The magnetization curve of a spin-½ Heisenberg strip with two sites, two triangles and four squares per cell

Each cell n ∈ ℤ has spins aₙ and bₙ of length ½ (ħ = 1), and

H = H₀ − h Sᶻ_total, with H₀ = Σₙ [aₙ·bₙ + aₙ·aₙ₊₁ + bₙ·bₙ₊₁ + aₙ·bₙ₊₁ + 2 bₙ·aₙ₊₂].

Bound M, the ground state's Sᶻ per cell, for h ≥ 0.

Bounds on energies, M and h are rounded outwards (lower ones down, upper ones up). Widths come from the printed bounds.

Let e(h) be the ground-state energy per cell. At h = 1.6, the translates of

K = 0.6 a₁·b₁ + 0.4 a₂·b₂ + 0.5 a₁·a₂ + 0.5 a₂·a₃ + b₁·b₂ + a₁·b₂ + 2 b₁·a₃ − 0.2 aᶻ₁ − 1.4 aᶻ₃ − 1.4 bᶻ₁ − 0.2 bᶻ₂

add up to H. The lowest sectors of K begin at −0.944 for total Sᶻ = −3/2 (5 states), −2.285 for −½ (10), −2.338 for ½ (10) and −1.678 for 3/2 (5). So e(1.6) ≥ −2.338.

Below, L ≤ e comes in the same way from clusters of up to nine spins, with the best added operator that cancels between translates. These are separate certificates, which are not printed, and L(1.6) = −1.88 improves on the bound from K. A matrix-product state with ⟨H₀⟩ ≤ ε and magnetization m (both rounded safely) gives e ≤ U = ε − hm, rounded up. Reversing all spins shows that M ≥ 0 for h > 0. A ground state at h is a trial state at h′, so (h′ − h)M ≤ U(h) − L(h′), and the best h′ on each side gives the last column. A cluster certificate proves M = 1 for h > 5.121.

h | ε | m | U | L | proved M
0 | −1.8029 | 0 | −1.8029 | −1.866 | within ±0.049
0.4 | −1.8029 | 0 | −1.8029 | −1.866 | 0 to 0.065
0.8 | −1.8029 | 0 | −1.8029 | −1.866 | 0 to 0.097
1.2 | −1.8029 | 0 | −1.8029 | −1.866 | 0 to 0.18
1.6 | −1.5734 | 0.1579 | −1.826 | −1.88 | 0 to 0.28
2 | −1.4444 | 0.2298 | −1.904 | −1.945 | 0.06 to 0.35
2.4 | −1.2904 | 0.2997 | −2.0096 | −2.047 | 0.16 to 0.43
2.8 | −1.0806 | 0.3803 | −2.1454 | −2.182 | 0.25 to 0.51
3.2 | −0.8149 | 0.4688 | −2.315 | −2.349 | 0.33 to 0.60
3.6 | −0.5199 | 0.5554 | −2.5193 | −2.557 | 0.42 to 0.68
4 | −0.1439 | 0.6545 | −2.7619 | −2.79 | 0.51 to 0.76
4.4 | 0.1594 | 0.7269 | −3.0389 | −3.062 | 0.62 to 0.83
4.8 | 0.4851 | 0.7976 | −3.3433 | −3.372 | 0.70 to 0.90
5.2 | 1.5 | 1 | −3.7 | −3.7 | 1

The trial states stay at m ≈ 0 from h = 0 to 1.2, but with U − L up to 0.0631 there, M is held only loosely. The trial state at h = 0 has, averaged over n, ⟨aₙ·bₙ⟩ = −0.109, ⟨aₙ·aₙ₊₁⟩ = −0.228, ⟨bₙ·bₙ₊₁⟩ = −0.228, ⟨aₙ·bₙ₊₁⟩ = −0.019 and ⟨bₙ·aₙ₊₂⟩ = −0.610.

At h = 0.8, the rows 0 and 1.6 give (−1.866 + 1.8029)/0.8 ≤ M ≤ (−1.8029 + 1.88)/0.8. That interval depends on the cluster (a run of sites in the order a₁, b₁, a₂, …) as follows. The row a₁…a₃ beats the −2.338 of K on the same cluster, because K has only simple weights and no other added operator.

best of up to three clusters of each length, by the sum of both L | L(0) | L(1.6) | M(0.8) | width, as a part of saturation | time
a₁…a₃ | −2.289 | −2.294 | 0 to 0.62 | 62% | 0.06 s
b₁…a₄ | −2.289 | −2.289 | 0 to 0.61 | 61% | 0.1 s
a₁…a₄ | −1.871 | −1.945 | 0 to 0.18 | 18% | 0.2 s
a₁…b₄ | −1.866 | −1.905 | 0 to 0.13 | 13% | 0.6 s
first table (up to 9 spins) | −1.866 | −1.88 | 0 to 0.097 | 9.7% | 5 s

The rounded table can't prove an exactly flat plateau, but it limits how wide one can be. A state of magnetization M has ⟨H₀⟩ ≥ L + hM for every row of the first table. To be a ground state it must lie at or below every trial energy, which is possible only between the fields listed here for chosen values of M.

M | ⟨H₀⟩ ≥ | lowest h | highest h
0 | −1.866 | 0 | (−1.4444 + 1.866)/0.2298 ≤ 1.84
1/2 | −0.749 | (−0.749 + 1.0806)/(0.5 − 0.3803) ≥ 2.77 | (−0.1439 + 0.749)/(0.6545 − 0.5) ≤ 3.92